Choosing moments to bound the energy of a C₁₁H₁₁ radical with one pentagon in the Hubbard model

The molecule is C₁₁H₁₁, with the SMILES [CH2]C=C1C=C(C=C)C=C1C=C. Its 11 carbons, numbered in that order, have one π orbital each, and the 11 bonds are 1–2–…–7, 8–9–10–11, 3–9 and 5–8. The Hamiltonian is H = −t Σ hᵢⱼ + U Σ nᵢ↑nᵢ↓, where hᵢⱼ = Σσ (c†ᵢσ cⱼσ + h.c.) hops along a bond. Here t = 1 and U = 8, so energies are in units of t.

E₀ is the lowest energy of this finite lattice model with 11 π electrons. Which of 11 families of constraints raise a lower bound on it most cheaply?

Bounds are rounded outwards (lower ones down, upper ones up), and in the table of candidates, shares between 1.5% and 2% are rounded down. Unless stated otherwise, gaps and percentages come from the printed numbers.

The Hückel levels are −2.336, −1.584, −1.356, −0.851, −0.477, −0.306, 0.738, 0.823, 1.277, 1.977 and 2.095, so 11 free electrons leave an open shell, with one in the orbital at −0.306, at a total of −13.51. With the interaction, the best determinant found gives E₀ ≤ −2.4685, and a Lanczos vector of spin 1/2 over 213,444 determinants gives E₀ ≤ −3.4757. Their difference, 1.0072, serves as the correlation energy.

A ground state chosen with total Sᶻ = ½ makes the matrix ⟨A†B⟩ positive semidefinite for A, B in any list of operators, and has ⟨A†(Σnᵢ − 11)⟩ = ⟨A†(Sᶻ − ½)⟩ = 0, so the least ⟨H⟩ under these conditions is a lower bound. The first list has 1, cᵢσ, nᵢ, nᵢ↑nᵢ↓, cᵢ↑cᵢ↓, the spins Sᵢ and their adjoints. Averaging over the symmetry (1↔11, 2↔10, 3↔9, 4↔8) leaves 412 unknown moments, and the bound is −13.4409. No state has the optimal moments found. They make atom 6 empty, single and double with probabilities p₀ = 0.000, p₁ = 1.000 and p₂ = 0.000, for which Cauchy–Schwarz limits √(⟨h₅₆⟩² + ⟨h₆₇⟩²) to √(8p₁)(√p₀ + √p₂) = 0.00, yet they have √(0.957² + 1.702²) = 1.95.

At atom 3 the equations of motion are
  [c₃↑, H] = −c₂↑ − c₄↑ − c₉↑ + 8n₃↓c₃↑,
  [n₃↓c₃↑, H] = 8n₃↓c₃↑ − (n₃↓c₂↑ − S⁻₃c₂↓ + c†₂↓c₃↑c₃↓) − (n₃↓c₄↑ − S⁻₃c₄↓ + c†₄↓c₃↑c₃↓) − (n₃↓c₉↑ − S⁻₃c₉↓ + c†₉↓c₃↑c₃↓).
They suggest some of these 11 candidates, each taken together with adjoints, spin-rotated images and i ↔ j:
- Hubbard operators: nᵢ↓cᵢ↑ on the 11 atoms
- bond hops: c†ᵢσ cⱼσ′ on the 11 bonds
- spin-dressed electrons: Sᶻᵢcⱼ↑ + S⁻ᵢcⱼ↓ on the 11 bonds
- charge-dressed electrons: nᵢcⱼ↑ on the 11 bonds
- pair-dressed holes: c†ⱼ↓cᵢ↑cᵢ↓ on the 11 bonds
- spin-3/2 operators: S⁺ᵢcⱼ↓ on the 11 bonds
- spin-dressed Hubbard operators: Sᶻᵢ(nⱼ↓ − ½)cⱼ↑ + S⁻ᵢ(nⱼ↑ − ½)cⱼ↓ on the 11 bonds
- distant spin dressings: Sᶻᵢcₖ↑ + S⁻ᵢcₖ↓ on the 14 pairs i, k two bonds apart
- distant pair dressings: c†ₖ↓cᵢ↑cᵢ↓ on the 14 pairs i, k two bonds apart
- two-site density matrices: ρ ⪰ 0 on the 11 bonds
- three-site density matrices: ρ ⪰ 0 on the 14 connected triples

Each round tries every candidate left. The table gives the share of the remaining gap that it closes, and in brackets the moments that it adds. Of those that close at least 2% and a third of the round's largest share, the best per added moment is kept. A row ends when its family is kept, and too large means over 3500 moments. We stop after five rounds. Figures for sets whose bounds aren't printed use unrounded values.

candidate | round 1 | round 2 | round 3 | round 4 | round 5
Hubbard operators | 89% (178) | 76% (138)
bond hops | 87% (756) | 71% (730) | 6% (730) | 13% (662) | 1.5% (662)
spin-dressed electrons | <0.1% (482) | 38% (442) | 56% (644)
charge-dressed electrons | 80% (460) | 55% (420) | 14% (622) | 4% (979) | too large
pair-dressed holes | 64% (431) | 21% (405) | 6% (607) | 3% (979) | too large
spin-3/2 operators | <0.1% (700) | 15% (666) | 3% (868) | 30% (1096) | too large
spin-dressed Hubbard operators | <0.1% (520) | 17% (480) | 46% (644) | 45% (949)
distant spin dressings | 0% (683) | 26% (683) | 17% (882) | 48% (1419) | too large
distant pair dressings | 1.5% (602) | 12% (602) | 1% (826) | 1% (1314) | too large
two-site density matrices | 57% (40)
three-site density matrices | 88% (1337) | 72% (1297) | 30% (1251) | 34% (1061) | 17% (894)

round | added | moments | largest block | seconds for the kept set | E₀ ≥ | gap/correlation energy
1 | two-site density matrices | 452 | 20 | 0.4 | −7.7733 | 427%
2 | Hubbard operators | 590 | 20 | 0.5 | −4.5286 | 105%
3 | spin-dressed electrons | 1234 | 27 | 1.9 | −3.9383 | 46%
4 | spin-dressed Hubbard operators | 2183 | 40 | 6.4 | −3.7304 | 25%
5 | three-site density matrices | 3077 | 40 | 20 | −3.6867 | 21%

The spin-dressed electrons work together with the two-site density matrices: they raise the bound by under 0.001 in round 1, but by 1.631 in round 2. Once the Hubbard operators are in, the gain from three-site density matrices falls from 3.108 to 0.321. Leaving one family out of the final set multiplies its gap by 1.00 (two-site density matrices), 2.9 (Hubbard operators), 1.84 (spin-dressed electrons), 1.45 (spin-dressed Hubbard operators) and 1.21 (three-site density matrices).

Here are some uncertified moments of the optima found, beside the symmetry-averaged trial state's. Some spin correlations are left out.

moment | round 1 | round 2 | round 5 | trial state
⟨n₄⟩ | 1.000 | 1.000 | 1.000 | 1.002
⟨n₅⟩ | 1.000 | 1.000 | 1.000 | 0.999
⟨n₁↑n₁↓⟩ | 0.053 | 0.023 | 0.024 | 0.024
⟨n₂↑n₂↓⟩ | 0.053 | 0.041 | 0.039 | 0.038
⟨n₃↑n₃↓⟩ | 0.053 | 0.056 | 0.050 | 0.044
⟨n₄↑n₄↓⟩ | 0.053 | 0.037 | 0.038 | 0.037
⟨n₅↑n₅↓⟩ | 0.053 | 0.057 | 0.050 | 0.043
⟨h₁₂⟩ | 1.154 | 0.772 | 0.768 | 0.788
⟨h₂₃⟩ | 1.229 | 0.734 | 0.543 | 0.505
⟨h₃₄⟩ | 1.056 | 0.704 | 0.651 | 0.721
⟨h₃₉⟩ | 1.060 | 0.667 | 0.547 | 0.296
⟨h₄₅⟩ | 1.055 | 0.706 | 0.613 | 0.486
⟨S₁·S₂⟩ | – | – | −0.557 | −0.585
⟨S₂·S₃⟩ | – | – | −0.301 | −0.272
⟨S₃·S₄⟩ | – | – | −0.415 | −0.494
⟨S₃·S₉⟩ | – | – | −0.299 | −0.054

The mean occupations per one-electron orbital, each rounded on its own, are:

level | round 1 | round 2 | round 5 | trial state
−2.336 | 1.982 | 1.761 | 1.642 | 1.593
−1.584 | 1.879 | 1.610 | 1.514 | 1.461
−1.356 | 1.928 | 1.541 | 1.484 | 1.493
−0.851 | 1.976 | 1.358 | 1.385 | 1.362
−0.477 | 1.605 | 1.203 | 1.205 | 1.277
−0.306 | 1.143 | 1.131 | 1.129 | 1.056
0.738 | 0.087 | 0.685 | 0.663 | 0.667
0.823 | 0.065 | 0.654 | 0.635 | 0.653
1.277 | 0.279 | 0.482 | 0.528 | 0.529
1.977 | 0.014 | 0.300 | 0.415 | 0.456
2.095 | 0.044 | 0.276 | 0.399 | 0.452

With the multipliers checked in interval arithmetic, the families kept give −3.6867 ≤ E₀ ≤ −3.4757. For other values of U, here is the bracket with the first list and Hubbard operators, and the share of it that one more family closes. Families that would need 1800 moments or more in the original model are left out.

U | 1 | 2 | 4 | 16
E₀ ≤ | −11.005 | −8.945 | −6.096 | −1.809
E₀ ≥ | −11.218 | −9.517 | −7.129 | −2.526
bond hops | 5% | 5% | 6% | 2%
spin-dressed electrons | 55% | 54% | 52% | 62%
charge-dressed electrons | 26% | 20% | 16% | 13%
pair-dressed holes | 22% | 13% | 7% | 3%
spin-3/2 operators | 5% | 2% | 1% | 1%
spin-dressed Hubbard operators | 15% | 16% | 22% | 62%
distant spin dressings | 43% | 35% | 26% | 9%
distant pair dressings | 13% | 6% | 2% | 0.1%
two-site density matrices | 3% | 1% | 1% | 1%